A random-field ferromagnet on the triangular lattice, repeating every 16 sites

The infinite triangular lattice consists of the integer points (x, y), with metric R² = x² + xy + y². Spins σ = ±1 have H = −Σ J σσ′ − Σ η σ, with bonds on the pairs at R² = 1. The couplings have periods (4,0) and (0,4). Counting x from 0 along each row, the rows y = 0 to 3 of a cell are abcd, efgh, ijkl, mnop. Two letters name a bond, which may cross into the next cell. Unless listed, J = 1 and η = 0.

Sample 1: η = 1 on f, n; η = −2 on b; η = −3 on c; η = −4 on o, p; η = 4 on i, l, m; η = −5 on d; η = 5 on g; η = −6 on a, e.
Sample 2: η = −1 on d; η = 1 on b; η = 3 on g, i; η = −4 on j, k; η = −5 on o; η = 6 on p.
Sample 3: η = 2 on j; η = −3 on m; η = −5 on p; η = 5 on i; η = 6 on g.
Sample 4: η = −1 on l; η = 1 on p; η = 2 on a, e; η = −3 on k; η = −4 on j, n; η = 4 on m; η = −5 on g; η = 5 on b, d, h; η = −6 on c; η = 6 on i.

Bound each sample's ground-state energy per cell, E₀, over all configurations of the infinite lattice.

Per cell, E = −S + 2W, where S is the sum of the strengths |J| and |η|, and W is that sum over the broken (positive) terms. A path of bonds between opposite fields, written [a…b], must break a bond or an end's field. If such paths are weighted so that those through each term add to at most its strength, their total weight is at most W. Those tried here repeat no letter and have at most 6 terms.

Sample 1 has S = 97. Its shortest candidates have 3 terms ([am], [an], [bf], [bn], [cf], [cg], [dg], [dm], [ef], [ei], [el], [ip], [lo], [lp], [mp], [no]), and the best weights give W ≥ 12. Breaking am, cg, dg, dm, ei, el, ip, lo, lp, mp, f, n in every cell (a single letter is a field) would pay for these, but gives [anm] no break. Allowing up to 4, 5 terms (100, 492 candidates) gives 18, 19.
The certificate puts weight 1 on [am], [cg], [dm], [dg], [ei], [el], [ef], [ip], [lp], [lo], [mp], [no], [ahl], [bfi], [bnm], [cfg], [dhg], [gko], [anji]. So E₀ ≥ −97 + 2·19 = −59.
Setting σ = −1 on the whole cell breaks f, g, i, l, m, n, so W = 19 and E₀ = −59. The shortest paths proved 63% of W.

Sample 2 has S = 75. Its shortest candidates have 3 terms ([bo], [dg], [dp], [gj], [gk], [ij], [op]), and the best weights give W ≥ 6. Breaking bo, gj, gk, ij, op, d in every cell would pay for these, but gives [bfj] no break. Allowing up to 4, 5 terms (39, 182 candidates) gives 12, 13.
The certificate puts weight 1 on [bo], [dp], [gk], [gj], [op], [ghk], [ifj], [ilo], [jmp], [jip], [klp], [ocp], [imnk]. So E₀ ≥ −75 + 2·13 = −49.
Setting σ = −1 on the whole cell breaks b, g, i, p, so W = 13 and E₀ = −49. The shortest paths proved 46% of W.

Sample 3 has S = 69. Its shortest candidates have 3 terms ([im], [ip], [jm]), and the best weights give W ≥ 3. Breaking im, ip, jm in every cell would pay for these, but gives [gcp] no break. Allowing up to 4, 5 terms (15, 66 candidates) gives 7, 8.
The certificate puts weight 1 on [im], [ip], [jm], [gcp], [gdp], [ilp], [jnm], [gkop]. So E₀ ≥ −69 + 2·8 = −53.
Setting σ = +1 on the whole cell breaks m, p, so W = 8 and E₀ = −53. The shortest paths proved 38% of W.

Sample 4 has S = 101. Its shortest candidates have 3 terms ([an], [bc], [bn], [cd], [cp], [dg], [el], [gh], [hk], [hl], [ij], [il], [jm], [lp], [mn]), and the best weights give W ≥ 12. Breaking an, bc, bn, cd, cp, dg, gh, hk, ij, jm, mn, l in every cell would pay for these, but gives [bfj] no break. Allowing up to 4, 5 terms (111, 582 candidates) gives 18, 19.
The certificate puts weight 1 on [an], [bn], [bc], [cd], [dg], [el], [gh], [hk], [ij], [jm], [mn], [bfg], [bok], [cop], [cpm], [cfi], [efj], [hlk], [ilon]. So E₀ ≥ −101 + 2·19 = −63.
Setting σ = −1 only on c, f, g, j, k, n, o breaks an, bc, bf, bn, bo, cd, cp, dg, ef, fi, gh, hk, ij, jm, kl, lo, mn, op, l, so W = 19 and E₀ = −63. The shortest paths proved 63% of W.

All this took 0.2 s, with the cell's paths already listed.